Where Temple's bound loses for ¹A₁, ³A₁ and ³B₂ in HeH₃³⁺ (square, R = 1.5 bohr)

Two electrons move in the continuum around fixed nuclei: He, H(1), H(2) and H(3) go round a square of side R, where R = 1.5. In atomic units Ĥ = h₁ + h₂ + 1/r₁₂, with h = −∇²/2 − 2/r_He − 1/r_H(1) − 1/r_H(2) − 1/r_H(3). Energies omit the nuclear repulsion, 2·1/1.5 + 2·2/1.5 + 1/2.121 + 2/2.121 ≈ 5.414. The point group is C2v, with He at (0, 0, 0.85), H(1) at (0, 1.06, −0.21), H(2) at (0, 0, −1.27) and H(3) at (0, −1.06, −0.21). In each of the sectors ¹A₁ (totally symmetric), ³A₁ and ³B₂ (transforming like y), the levels are E₀ ≤ E₁ ≤ …, with each multiplet counted once. How is a trial function's residual spread over kinetic energy, and what does weighting it gain?

Bounds are rounded outwards (lower ones and ρ down, upper ones up), and gaps and percentages come from the printed numbers. Gaps, w and w·m are rounded up, and shares of ‖r‖² down.

Certified lower bounds on the levels of h include −3.907 (1a₁), −2.757 (2a₁), −2.431 (1b₂), −1.696 (3a₁), −1.606 (4a₁) and −1.401 (2b₂). Their sums bound the levels of Ĥ, as the repulsion is positive. Bazley's projection, 1/r₁₂ ≥ (Q r₁₂ Q)⁻¹ with Q spanned by the pairs of 40 orbitals, restores part of it:

sector | some low configurations without repulsion | Bazley's E₀ ≥ | Bazley's E₁ ≥
¹A₁ | (1a₁)² −7.814, 1a₁ 2a₁ −6.664, 1a₁ 3a₁ −5.603 | −6.844 | −5.880
³A₁ | 1a₁ 2a₁ −6.664, 1a₁ 3a₁ −5.603, 1a₁ 4a₁ −5.513 | −6.108 | −5.111
³B₂ | 1a₁ 1b₂ −6.338, 1a₁ 2b₂ −5.308, 2a₁ 1b₂ −5.188 | −5.766 | −4.852

For a normalized ψ of K symmetrized correlated Gaussians, λ = ⟨Ĥ⟩ is an upper bound and r = (Ĥ − λ)ψ is the residual. If λ < ρ ≤ E₁, then (Ĥ − E₀)(Ĥ − ρ) ≥ 0, which gives Temple's E₀ ≥ λ − ‖r‖²/(ρ − λ). Even with half its kinetic energy, h is certified to stay above −6.3. So with T the electrons' kinetic energy and any s > 0, Ĥ + c ≥ (T + s)/2 for c = 12.6 + s/2. Dividing the product by Ĥ + c discounts the residual's short wavelengths, and gives the weighted bound E₀ ≥ λ − μ(ρ + c)/(ρ − λ) for a certified μ ≥ 2⟨r|(T + s)⁻¹|r⟩. Both norms are rounded up far enough to cover the rounding of λ.

Both norms come from m(t) = ⟨r|exp(−tT)|r⟩, in which kinetic energies above about 1/t are damped: ‖r‖² = m(0), and μ must be at least 2∫exp(−st)m(t)dt over t > 0. That integrand is convex, so trapezoids overestimate it, and any μ ≥ Σ w·m will do. The weight w is exp(−st) times the lengths of the intervals beside t, with 2/s for the unbounded one. Each sector's first table has m for several bases, and that sum for the largest, all rounded up. Its second compares some smaller bases' gaps with their error, estimated by the height δ of their λ above the best one.

¹A₁ has ρ = −5.88, s = 2 and c = 13.6:

t | m, K = 16 | m, K = 64 | m, K = 256 | w | w·m
0 | 2.05 | 0.505 | 0.0749 | 5.00×10⁻⁶ | 3.75×10⁻⁷
5×10⁻⁶ | not computed | not computed | 0.00442 | 2.00×10⁻⁵ | 8.84×10⁻⁸
2×10⁻⁵ | not computed | not computed | 0.00176 | 9.50×10⁻⁵ | 1.68×10⁻⁷
0.0001 | not computed | 0.0555 | 0.000565 | 0.000480 | 2.72×10⁻⁷
0.0005 | 0.545 | 0.0187 | 0.000193 | 0.00190 | 3.67×10⁻⁷
0.002 | 0.228 | 0.00630 | 7.58×10⁻⁵ | 0.00947 | 7.18×10⁻⁷
0.01 | 0.0823 | 0.00175 | 2.47×10⁻⁵ | 0.0471 | 1.17×10⁻⁶
0.05 | 0.0181 | 0.000425 | 5.89×10⁻⁶ | 0.172 | 1.02×10⁻⁶
0.2 | 0.00367 | 7.06×10⁻⁵ | 8.90×10⁻⁷ | 0.637 | 5.67×10⁻⁷
1 | 0.000235 | 5.15×10⁻⁶ | 4.58×10⁻⁸ | 0.244 | 1.12×10⁻⁸

The sum is at most 4.76×10⁻⁶. With μ = 4.76×10⁻⁶ and λ = −6.7986887 the gap is 4.76×10⁻⁶·7.72/0.9186887 ≤ 0.0000400, against Temple's 0.0749/0.9186887 ≤ 0.0816. So E₀ ∈ [−6.7987287, −6.7986887].

K | λ | δ | ‖r‖² | μ | Temple gap/δ | weighted gap/δ
2 | −6.654 | 0.145 | 6.23 | 0.265 | 56 | 18
4 | −6.731 | 0.0677 | 4.67 | 0.124 | 81 | 17
8 | −6.772 | 0.0267 | 2.88 | 0.0533 | 121 | 17
32 | −6.7975 | 0.00119 | 1.05 | 0.00279 | 962 | 20
64 | −6.79855 | 0.000139 | 0.505 | 0.000376 | 3955 | 23

³A₁ has ρ = −5.111, s = 2 and c = 13.6:

t | m, K = 16 | m, K = 64 | m, K = 256 | w | w·m
0 | 1.70 | 0.412 | 0.0771 | 5.00×10⁻⁶ | 3.86×10⁻⁷
5×10⁻⁶ | not computed | not computed | 0.00549 | 2.00×10⁻⁵ | 1.10×10⁻⁷
2×10⁻⁵ | not computed | not computed | 0.00207 | 9.50×10⁻⁵ | 1.97×10⁻⁷
0.0001 | not computed | 0.0464 | 0.000636 | 0.000480 | 3.06×10⁻⁷
0.0005 | 0.405 | 0.0181 | 0.000228 | 0.00190 | 4.34×10⁻⁷
0.002 | 0.192 | 0.00714 | 9.73×10⁻⁵ | 0.00947 | 9.22×10⁻⁷
0.01 | 0.0802 | 0.00202 | 3.21×10⁻⁵ | 0.0471 | 1.52×10⁻⁶
0.05 | 0.0220 | 0.000471 | 7.44×10⁻⁶ | 0.172 | 1.28×10⁻⁶
0.2 | 0.00400 | 7.16×10⁻⁵ | 1.11×10⁻⁶ | 0.637 | 7.08×10⁻⁷
1 | 0.000273 | 3.08×10⁻⁶ | 5.60×10⁻⁸ | 0.244 | 1.37×10⁻⁸

The sum is at most 5.88×10⁻⁶. With μ = 5.88×10⁻⁶ and λ = −6.1015109 the gap is 5.88×10⁻⁶·8.489/0.9905109 ≤ 0.0000504, against Temple's 0.0771/0.9905109 ≤ 0.0779. So E₀ ∈ [−6.1015613, −6.1015109].

K | λ | δ | ‖r‖² | μ | Temple gap/δ | weighted gap/δ
2 | −5.955 | 0.147 | 5.75 | 0.247 | 46 | 17
4 | −6.026 | 0.0755 | 4.08 | 0.118 | 59 | 15
8 | −6.075 | 0.0265 | 2.64 | 0.0472 | 103 | 16
32 | −6.1003 | 0.00121 | 0.940 | 0.00283 | 785 | 20
64 | −6.10136 | 0.000151 | 0.412 | 0.000389 | 2755 | 22

³B₂ has ρ = −4.852, s = 2 and c = 13.6:

t | m, K = 16 | m, K = 64 | m, K = 256 | w | w·m
0 | 1.39 | 0.268 | 0.0562 | 5.00×10⁻⁶ | 2.81×10⁻⁷
5×10⁻⁶ | not computed | not computed | 0.00495 | 2.00×10⁻⁵ | 9.90×10⁻⁸
2×10⁻⁵ | not computed | not computed | 0.00221 | 9.50×10⁻⁵ | 2.10×10⁻⁷
0.0001 | not computed | 0.0343 | 0.000751 | 0.000480 | 3.61×10⁻⁷
0.0005 | 0.356 | 0.0140 | 0.000245 | 0.00190 | 4.66×10⁻⁷
0.002 | 0.153 | 0.00561 | 0.000102 | 0.00947 | 9.66×10⁻⁷
0.01 | 0.0611 | 0.00175 | 3.29×10⁻⁵ | 0.0471 | 1.55×10⁻⁶
0.05 | 0.0166 | 0.000471 | 7.80×10⁻⁶ | 0.172 | 1.35×10⁻⁶
0.2 | 0.00289 | 7.62×10⁻⁵ | 1.17×10⁻⁶ | 0.637 | 7.46×10⁻⁷
1 | 0.000198 | 3.98×10⁻⁶ | 5.32×10⁻⁸ | 0.244 | 1.30×10⁻⁸

The sum is at most 6.05×10⁻⁶. With μ = 6.05×10⁻⁶ and λ = −5.7579726 the gap is 6.05×10⁻⁶·8.748/0.9059726 ≤ 0.0000585, against Temple's 0.0562/0.9059726 ≤ 0.0621. So E₀ ∈ [−5.7580311, −5.7579726].

K | λ | δ | ‖r‖² | μ | Temple gap/δ | weighted gap/δ
1 | −5.382 | 0.376 | 4.01 | 0.514 | 20 | 23
2 | −5.604 | 0.154 | 4.66 | 0.253 | 40 | 19
4 | −5.704 | 0.0540 | 3.43 | 0.0948 | 75 | 18
8 | −5.738 | 0.0200 | 2.74 | 0.0409 | 155 | 20
64 | −5.75784 | 0.000133 | 0.268 | 0.000337 | 2224 | 24

At most 2.72 m(t) of ‖r‖² can lie at kinetic energies T < 1/t, so the rest lies higher. That share is shown for the largest basis, using a lower bound on its ‖r‖². The table also gives the factors by which the error and the two norms fall as K grows, and the enclosure's width relative to the ionization energy (the ion's ground energy, from a separate trial function, less this level's upper bound: −3.906 + 6.798 = 2.892 for ¹A₁, −3.906 + 6.101 = 2.195 for ³A₁, −3.906 + 5.757 = 1.851 for ³B₂).

sector | share of ‖r‖² | K | δ falls by | μ by | ‖r‖² by | width | seconds for the largest basis
¹A₁ | 1 − 2.72·0.00442/0.0747 ≥ 83% at T > 200000 | 8 → 64 | 192 | 142 | 5.7 | 0.0014% | 100
³A₁ | 1 − 2.72·0.00549/0.0770 ≥ 80% at T > 200000 | 8 → 64 | 175 | 121 | 6.4 | 0.0023% | 100
³B₂ | 1 − 2.72·0.00495/0.0560 ≥ 75% at T > 200000 | 4 → 64 | 406 | 281 | 13 | 0.0032% | 100